Raising a 2-RDM bound without knowing the answer: the valence electrons of BeAs at 2.20 Å

BeAs, with its nuclei 2.20 Å apart along z. We keep 7 electrons in 8 delocalized ROHF/def2-TZVP orbitals of the doublet, named by their main parts, and freeze the other 30. Filled in the mean field: 1 = s(As) + σ(Be–As), 2 = s(As) − σ(Be–As), 3 = πx(Be–As). Half filled: 4 = py(As). Empty: 5 = σ*(Be–As) − pz(Be), 6 = πx*(Be–As), 7 = py(Be), 8 = σ*(Be–As) + pz(Be).

H = Σ h_pq E_pq + ½ Σ (pq|rs)(E_pq E_rs − δ_qr E_ps), where E_pq = a_p†a_q + b_p†b_q, and a and b annihilate up and down electrons. Our bounds are for this finite model, defined by these rounded integrals, with h_pq = h_qp, (pq|rs) = (qp|rs) = (rs|pq) and all others zero. Repulsion integrals under 15 were replaced by their mean field. All energies are in millihartree.
h11 = −2676, h22 = −2091, h33 = −2085, h44 = −2128, h55 = −1688, h66 = −1639, h77 = −1620, h88 = −1777, h12 = −33, h15 = 112, h18 = 207, h25 = −311, h28 = 23, h36 = 176, h47 = 131, h58 = −198
(11|11) = 425, (11|22) = 325, (11|33) = 355, (11|44) = 367, (11|55) = 251, (11|66) = 261, (11|77) = 250, (11|88) = 339, (22|22) = 318, (22|33) = 285, (22|44) = 287, (22|55) = 281, (22|66) = 289, (22|77) = 289, (22|88) = 318, (33|33) = 332, (33|44) = 307, (33|55) = 232, (33|66) = 256, (33|77) = 234, (33|88) = 293, (44|44) = 356, (44|55) = 228, (44|66) = 236, (44|77) = 241, (44|88) = 294, (55|55) = 333, (55|66) = 297, (55|77) = 302, (55|88) = 289, (66|66) = 328, (66|77) = 302, (66|88) = 294, (77|77) = 343, (77|88) = 294, (88|88) = 341
(12|12) = 69, (13|13) = 68, (14|14) = 73, (15|15) = 29, (16|16) = 17, (18|18) = 42, (23|23) = 21, (24|24) = 19, (25|25) = 68, (26|26) = 41, (27|27) = 43, (28|28) = 47, (34|34) = 17, (36|36) = 52, (47|47) = 37, (56|56) = 29, (57|57) = 30, (58|58) = 47, (67|67) = 16, (68|68) = 20, (78|78) = 20
(11|12) = 16, (11|15) = −27, (11|18) = −53, (11|25) = 80, (11|36) = −57, (11|47) = −47, (11|58) = 58, (22|25) = 27, (22|28) = −23, (33|15) = −20, (33|18) = −36, (33|25) = 51, (33|36) = −44, (33|47) = −28, (33|58) = 38, (44|12) = 16, (44|15) = −19, (44|18) = −40, (44|25) = 58, (44|36) = −42, (44|47) = −44, (44|58) = 44, (55|12) = −32, (55|25) = −40, (55|28) = −15, (55|36) = 29, (55|47) = 23, (55|58) = −40, (66|12) = −39, (66|25) = −27, (66|28) = −43, (66|36) = 37, (66|47) = 24, (66|58) = −20, (77|12) = −46, (77|15) = −15, (77|25) = −34, (77|28) = −49, (77|36) = 37, (77|47) = 39, (77|58) = −26, (88|12) = −32, (88|15) = −30, (88|18) = −23, (88|25) = 24, (88|28) = −30
(12|15) = 35, (12|25) = 27, (12|28) = 42, (12|36) = −40, (12|47) = −35, (12|58) = 26, (13|16) = −24, (13|26) = −29, (13|68) = 19, (14|17) = −18, (14|27) = −28, (14|78) = 17, (15|18) = 20, (15|28) = 17, (18|36) = 20, (18|47) = 16, (18|58) = −15, (25|28) = 16, (25|36) = −41, (25|47) = −33, (25|58) = 48, (26|56) = −23, (26|68) = −19, (27|57) = −25, (27|78) = −21, (28|36) = −30, (28|47) = −26, (28|58) = 18, (36|47) = 34, (36|58) = −33, (47|58) = −27

We want a good lower bound on the energy E of the lowest doublet, and will compare with a trial state only at the end. The variational 2-RDM (two-electron reduced density matrix) lower bound, or bootstrap, is a semidefinite program. Its unknowns are the one- and two-body moments (expectation values), and it minimizes ⟨H⟩ under conditions that the true state meets. The moments that it finds, the minimizer, need not be those of any state. They can be taken real, and averaged over spin rotations and the changes of orbitals' signs that leave H unchanged. For an open shell, averaging over rotations makes the program smaller but the bound weaker. We start with the sum rules ⟨N⟩ = 7, ⟨E_pq N⟩ = 7⟨E_pq⟩ and ⟨S²⟩ = ¾, and with ⟨O†O⟩ ≥ 0 for every O that removes two electrons (the P condition), adds two (Q) or moves one (G). At each step we try further conditions, going on to larger ones, up to a limit, if none gains much. We shortlist them by their results, and from that list keep the cheapest that gains at least three quarters as much as the best.

For orbital 1, say, α1 = a1†a1, β1 = b1†b1, α1′ = 1 − α1, n1 = E11, m1 = 2 − n1, q1 = n1 − 1, S1 is its spin, and s1 and d1 project on single and double occupation. Numbers are computed in floating point unless they are called proved. Proved bounds are rounded outwards. Unproved energies and gains can be off by 1 in their last digit, as we round them so that they add up. Working uses the printed numbers, an expectation value given without working uses the unrounded moments, and a 0 may be a small number rounded.

Step 1. P, Q and G give −9500.528. We show a few of the moments, rounded, in units of 10⁻⁴.
moment | meaning | minimizer
m2 | holes in orbital 2 | 1315
q5 | excess electrons in orbital 5 | −794
q4 | excess electrons in py(As) | 624
m2n6 | holes in orbital 2 times electrons in πx*(Be–As) | 774
m2n7 | holes in orbital 2 times electrons in py(Be) | 737
q4q5 | excess electrons in py(As) times excess electrons in orbital 5 | −714
S4·S5 | spin correlation of py(As) and orbital 5 | −4318
S3·S5 | spin correlation of πx(Be–As) and orbital 5 | −3758
S3·S4 | spin correlation of πx(Be–As) and py(As) | 2216
E52 | an electron from orbital 2 to orbital 5 | 1615
E72² | a pair from orbital 2 to py(Be) | −1579
E31E62 | electrons from orbital 1 to πx(Be–As) and from orbital 2 to πx*(Be–As) | 1525

Erdahl's T1 condition is ⟨O†O + OO†⟩ ≥ 0 for any sum O of products of three annihilators. The three-body terms cancel. T2 is like T1, but for products of a creator followed by two annihilators. The negative eigenvalues of the whole T1 matrix, over spin orbitals, add up to −5743 in those units, with most weight on products of the orbitals 128 (7%), 236 (6%), 336 (5%) and 346 (5%). Those of T2 add up to −24780, led by 6†36 (2%), 7†47 (2%), 1†12 (2%) and 6†46 (2%).

To find the numbered tests, we scan thousands of simple inequalities at the minimizer, and pick a few that it breaks, favouring short ones with a large estimated gain.

(1) While orbital 8 holds one electron, the other orbitals have spin 0 or 1, to make ½ in all. Then S8·S = ½(S² + S8² − (S − S8)²) is ¾ or −¼. So S8·S ≥ −¼ s8.
⟨S8·S⟩ = ⟨¾ s8 + S1·S8 + S2·S8 + S3·S8 + S4·S8 + S5·S8 + S6·S8 + S7·S8⟩ = ¾(219) + (−56) + (−97) + (−117) + (−120) + (−36) + 9 + 15 ≈ −238
⟨¼ s8 + S8·S⟩ = ¼(219) + (−238) ≈ −183, which is impossible.

(2) The spin of py(Be) can't pair fully with orbital 2, πx(Be–As) and py(As) at once. They have spin j ≤ 3/2, and its product with a spin ½ is at least −(j + 1)/2. So S7·(S2 + S3 + S4) ≥ −(5/4) s7.
⟨(5/4) s7 + S2·S7 + S3·S7 + S4·S7⟩ = (5/4)(106) + (−71) + (−116) + (−99) = −153.5, which is impossible.

(3) An orbital that is empty or doubly occupied acts as a spin ½ (Anderson's pseudospin), which adding a pair flips. W = ¼[(n1 − 1)(n4 − 1) − (E14² + E41²)] is a product of the pseudospins of orbital 1 and py(As). It is ¼ or −¾ if neither is singly occupied, and otherwise 0. So W ≤ ¼(1 − s4).
⟨¼(1 − s4) − W⟩ = ⟨¼ − ¼ q4 − ¼ s4 + ¼ m1q4 + ½ E41²⟩ = 2500 − ¼(624) − ¼(9190) + ¼(49) + ½(−143) = −12.75, which is impossible.

Braces limit O to some orbitals. Three sets in braces give the orbitals for each of O's three factors. Doublet or quartet limits O to that spin.
A condition's cost is its number of Lagrange multipliers: one for an equation or inequality, and r(r + 1)/2 for each spin block with r rows, which makes 6304 for P, Q and G. Its least eigenvalue is that of its matrix at the current minimizer, in the moments' units, with a row for each distinct product of operators. Its gain is the rise in the bound when we add it and solve again.
To search for good orbitals for a type of condition, we estimate the gains of many choices, solve with up to three of the most promising, and list the best. Other candidates may just take the orbitals of a numbered test. In all we solve with 13 conditions, and list 9.
condition | cost | least eigenvalue | gain
(3) alone | 1 | – | 0.019
(2) alone | 1 | – | 0.131
(1) alone | 1 | – | 0.268
(1) for every choice of orbitals | 8 | – | 0.579
(3) for every choice of orbitals | 56 | – | 0.028
T1 on {3,4}{3,7}{3,4,6} | 101 | −137 | 0.408
doublet T1 on {3,4}{3,4,6}{3,4,7} | 105 | −137 | 0.409
T1 on {3,4,6,7} | 220 | −146 | 0.490
T2 on {1,2}†{1,2}{1,2,5,8} | 355 | −44 | 0.527
We keep (1) for every choice of orbitals, and the bound rises to −9499.949.

Step 2. From here on we mostly pick moments that have changed a lot, or that a test below depends on.
moment | meaning | last minimizer | minimizer
n6 | electrons in πx*(Be–As) | 535 | 541
m1m2 | holes in orbital 1 times holes in orbital 2 | 377 | 363
S2·S4 | spin correlation of orbital 2 and py(As) | 86 | 17
S4·S5 | spin correlation of py(As) and orbital 5 | −4318 | −4575
E63 | an electron from πx(Be–As) to πx*(Be–As) | −820 | −942

The negative eigenvalues of T1 add up to −5649, led by 128 (7%), 236 (5%), 346 (5%) and 447 (5%). Those of T2 add up to −22885, led by 6†36 (2%), 1†12 (2%), 2†25 (2%) and 7†47 (1%).

(4) W = 3 S4·S6 + 2 S3·S6 vanishes unless πx*(Be–As) has an unpaired electron. If only orbital 4 has one too, W ≥ −9/4, and if only 3 has, W ≥ −3/2. If both have, W is 5/4 in the quartet and −5/4 ± ½√7 in the doublets. So, rounding down, W ≥ −(21/8) s6.
⟨(21/8) s6 + 3 S4·S6 + 2 S3·S6⟩ = (21/8)(218) + 3(−148) + 2(−103) ≈ −78, which is impossible.

(5) This tests the amplitude for moving two electrons from orbitals 1 and 2 to πx(Be–As) and πx*(Be–As) with the T1 operators u = a1a2a8, v = a3a6a8 and w = a4a7a8, writing (u,v) for ⟨u†v + vu†⟩.
(u,u) = ⟨α1α2α8 + α1′α2′α8′⟩ = ⟨½ n8 + ¼ m1m2 − ¼ m1n8 − ¼ m2n8 + ⅓ S1·S2 + ⅓ S1·S8 + ⅓ S2·S8⟩ = 12
(v,v) = ⟨α3α6α8 + α3′α6′α8′⟩ = ⟨½ − ½ q3 − ¼ n6 − ¼ n8 + ¼ q3n6 + ¼ q3n8 + ¼ n6n8 + ⅓ S3·S6 + ⅓ S3·S8 + ⅓ S6·S8⟩ = 4540
(w,w) = ⟨α4α7α8 + α4′α7′α8′⟩ = ⟨½ − ½ q4 − ¼ n7 − ¼ n8 + ¼ q4n7 + ¼ q4n8 + ¼ n7n8 + ⅓ S4·S7 + ⅓ S4·S8 + ⅓ S7·S8⟩ = 4424
(u,v) = ⟨a3†a6†a2a1⟩ = ⟨⅙ E31E62 − ⅙ E61E32⟩ = 409
(u,w) = ⟨a4†a7†a2a1⟩ = ⟨⅙ E41E72 − ⅙ E71E42⟩ = 408
(v,w) = ⟨a4†a7†a6a3⟩ = ⟨⅙ E43E76 − ⅙ E73E46⟩ = 20
For O = 11u − v − w, (O,O) = 121(12) + 4540 + 4424 − 22(409) − 22(408) + 2(20) = −7518, which is impossible.

We solve with 11 conditions, and list 7.
condition | cost | least eigenvalue | gain
(5) alone | 1 | – | 0.619
(4) alone | 1 | – | 0.025
doublet T1 on {3,4}{3,4,6}{4,6,7} | 136 | −132 | 0.312
T1 on {8}{1,3,4}{2,6,7} | 216 | −61 | 0.633
T1 on {1,2,4,7} | 220 | −107 | 0.319
T1 on {1,8}{1,6,7}{2,3,4} | 681 | −62 | 0.927
T2 on {3,6,7}†{3,4}{4,6,7} | 681 | −70 | 0.623
We keep T1 on {1,8}{1,6,7}{2,3,4}, and the bound rises to −9499.022.

Step 3.
moment | meaning | last minimizer | minimizer
d7 | py(Be) doubly occupied | 160 | 166
s3 | πx(Be–As) singly occupied | 9090 | 9239
S3·S5 | spin correlation of πx(Be–As) and orbital 5 | −3627 | −3745
S6·S7 | spin correlation of πx*(Be–As) and py(Be) | 37 | 40
E82 | an electron from orbital 2 to orbital 8 | 1039 | 1065

The negative eigenvalues of T1 add up to −4773, led by 236 (5%), 336 (5%), 346 (5%) and 345 (5%). Those of T2 add up to −20604, led by 6†36 (3%), 2†25 (2%), 7†47 (2%) and 1†12 (2%).

(6) The spin of πx*(Be–As) can couple to py(Be) only while that holds one electron, and S6·S7 is −¾ in a singlet and ¼ in a triplet. So S6·S7 ≤ ¼ s7.
⟨¼ s7 − S6·S7⟩ = ¼(121) − 40 = −9.75, which is impossible.

We solve with 11 conditions, and list 7.
condition | cost | least eigenvalue | gain
(6) alone | 1 | – | 0.013
(6) for every choice of orbitals | 56 | – | 0.013
T1 on {8}{1,3,4}{2,6,7} | 216 | 0.20 | 0.000
T1 on {3,4,6}{3,4,6}{1,2,5,8} | 744 | −148 | 0.742
T2 on {1,2,5}†{1,8}{1,2,5,8} | 786 | −52 | 0.897
T1 on {1,2,3,5,6} | 875 | −105 | 0.535
doublet T1 on {3,4,6}{3,4,6}{1,2,4,5,8} | 903 | −148 | 0.742
The last addition has cut the gain of T1 on {8}{1,3,4}{2,6,7} from 0.633 to 0.000. We keep T1 on {3,4,6}{3,4,6}{1,2,5,8}, and the bound rises to −9498.280.

Step 4.
moment | meaning | last minimizer | minimizer
n7 | electrons in py(Be) | 453 | 434
S2·S4 | spin correlation of orbital 2 and py(As) | 6 | 88
S3·S5 | spin correlation of πx(Be–As) and orbital 5 | −3745 | −4078
S4·S7 | spin correlation of py(As) and py(Be) | −97 | −107
E63E25 | electrons from πx(Be–As) to πx*(Be–As) and from orbital 5 to orbital 2 | −552 | −474

The negative eigenvalues of T1 add up to −3867, led by 255 (5%), 247 (5%), 447 (4%) and 128 (4%). Those of T2 add up to −17586, led by 2†25 (2%), 7†47 (2%), 1†12 (2%) and 6†36 (2%).

(7) An odd number of electrons in py(As) leaves a net spin. With Y = q4 and T = S4 + 2 S7, Y + 2Tz is odd, so its square is at least 1, and averaging over rotations gives 3Y² + 4T² ≥ 3.
⟨Y²⟩ = ⟨1 − s4⟩ = 10000 − 9119 = 881
⟨T²⟩ = ⟨¾ s4 + 3 s7 + 4 S4·S7⟩ = ¾(9119) + 3(114) + 4(−107) ≈ 6753
⟨3Y² + 4T² − 3⟩ = 3(881) + 4(6753) − 30000 = −345, which is impossible.

T2′ extends T2 by letting each of its two squares add its own single annihilators, on any of the same orbitals, to O. We can ask that a few orbitals have a positive reduced density matrix, with only the electron numbers and spins that the other orbitals can complete. Its higher moments are new unknowns, shared with any other condition on those orbitals. Three-positivity is ⟨O†O⟩ ≥ 0 for every O with terms of degree one and three, with the three-body moments as new unknowns. A density matrix has a row for each allowed state. Higher moments are chosen to make the least eigenvalue as large as possible, even where kept conditions share them.
We solve with 18 conditions, and list 10.
condition | cost | least eigenvalue | gain
(7) alone | 1 | – | 0.016
density matrix of {4,7} | 15 | −3.7 | 0.016
doublet T1 on {2,4}{4,7}{1,4,5,8} | 325 | −89 | 0.338
T1 on {1,4,7}{1,4,7}{2,5,7} | 328 | −79 | 0.309
T2 on {1,2}†{1,2}{1,2,5,8} | 355 | −44 | 0.456
T1 on {1,2,4,5,7} | 875 | −95 | 0.476
three-positivity on {2,5,8} | 1094 | −96 | 0.327
T1 on {1,2,4,5,7,8} | 2695 | −127 | 1.427
T2′ on {1,2,7}†{2,4,5}{1,4,5,7} | 2863 | −53 | 0.731
T2′ on {1,2,5,8} | 2928 | −156 | 2.225
We keep T2′ on {1,2,5,8}, and the bound rises to −9496.055.

Step 5.
moment | meaning | last minimizer | minimizer
m2q3 | holes in orbital 2 times excess electrons in πx(Be–As) | −19 | −123
S2·S5 | spin correlation of orbital 2 and orbital 5 | −224 | −169
S4·S7 | spin correlation of py(As) and py(Be) | −107 | −113
E52 | an electron from orbital 2 to orbital 5 | 1629 | 1730
E32² | a pair from orbital 2 to πx(Be–As) | −229 | −272

The negative eigenvalues of T1 add up to −3418, led by 247 (7%), 255 (5%), 447 (5%) and 336 (5%). Those of T2 add up to −14544, led by 7†47 (3%), 6†36 (2%), 1†12 (2%) and 6†46 (2%).

(8) W = ¼[(n2 − 1)(n3 − 1) − (E23² + E32²)] is a product of the pseudospins of orbital 2 and πx(Be–As). It is ¼ or −¾ if neither is singly occupied, and otherwise 0. So W ≤ ¼(1 − s3).
⟨¼(1 − s3) − W⟩ = ⟨¼ − ¼ q3 − ¼ s3 + ¼ m2q3 + ½ E32²⟩ = 2500 − ¼(211) − ¼(9270) + ¼(−123) + ½(−272) = −37, which is impossible.

(9) W = 2 S4·S7 + S3·S7 vanishes unless py(Be) has an unpaired electron. If only orbital 4 has one too, W ≥ −3/2, and if only 3 has, W ≥ −¾. If both have, W is ¾ in the quartet and −¾ ± ½√3 in the doublets. So, rounding down, W ≥ −(13/8) s7.
⟨(13/8) s7 + 2 S4·S7 + S3·S7⟩ = (13/8)(109) + 2(−113) + (−22) ≈ −71, which is impossible.

We solve with 16 conditions, and list 10.
condition | cost | least eigenvalue | gain
(8) alone | 1 | – | 0.014
(9) alone | 1 | – | 0.080
density matrix of {3,4,7} | 105 | −2.1 | 0.118
three-positivity on {3,4,6} | 1094 | −28 | 0.204
doublet T1 on {1,4,8}{2,4,7}{1,4,5,7} | 1128 | −106 | 0.648
T2′ on {3,4,6,7} | 2928 | −109 | 0.786
T2 on {1,6,7}†{1,3,4}{2,3,4,6,7} | 3747 | −55 | 0.559
quartet T2 on {1,2,6,7}†{1,3,4,5,6,7,8}{2,3,4,5,6,7,8} | 6328 | −63 | 1.686
T1 on {1,2,3,4,5,6,7} | 6958 | −128 | 1.492
T2 on {1,2,4,7}†{2,4,7,8}{1,2,4,5,8} | 9346 | −70 | 1.218
We keep quartet T2 on {1,2,6,7}†{1,3,4,5,6,7,8}{2,3,4,5,6,7,8}, and the bound rises to −9494.369.

We stop here, at our limit of five steps.

How much is still missing? The bound has risen by 6.159, while the sum of T2's negative eigenvalues, in units of 10⁻³, has gone from −2478 to −1013. But that sum can't see what T2 itself misses, so a small one doesn't mean a small gap. To know, we need an upper bound.
A configuration lists the number of electrons in each orbital. The upper bound comes from a trial state, here the lowest doublet eigenvector, at −9477.457. Its main configurations, with their weights rounded down, are 22111000 88.1%, 21112000 5.5%, 22011100 1.5%, 21111001 1.2%, 12111001 0.36%, 11211100 0.24%. So the gap was 23.071 and is now 16.912, with 27% of it closed.

These five additions cost 10689. Leaving out each addition in turn would lose 0.232, 0.087, 0.506, 1.873 and 1.686. For comparison, P, Q and G would leave 16.688 with all of T1 at a cost of 15792, or 2.573 with all of T2′ at a cost of 164856.

For the member of the multiplet with Sz = S, which S₊ annihilates, instead of the average over rotations, P, Q and G alone would cost 18200 and leave an energy gap of 16.849.

For the conditions that we kept, the Lagrange multipliers write H as a constant plus terms with nonnegative expectation values (a sum-of-squares certificate, too long to print). Rounding them and the trial state, checking in exact arithmetic and rounding the result outwards proves −9494.370 ≤ E ≤ −9477.456.
Evaluating the certificate in the trial state shows where the remaining gap is, rounded so as to add up: 2.148 in P, 0.769 in Q, 9.107 in G, 0.064 in (1) for every choice of orbitals, 0.543 in T1 on {1,8}{1,6,7}{2,3,4}, 0.477 in T1 on {3,4,6}{3,4,6}{1,2,5,8}, 1.331 in T2′ on {1,2,5,8} and 2.473 in quartet T2 on {1,2,6,7}†{1,3,4,5,6,7,8}{2,3,4,5,6,7,8}.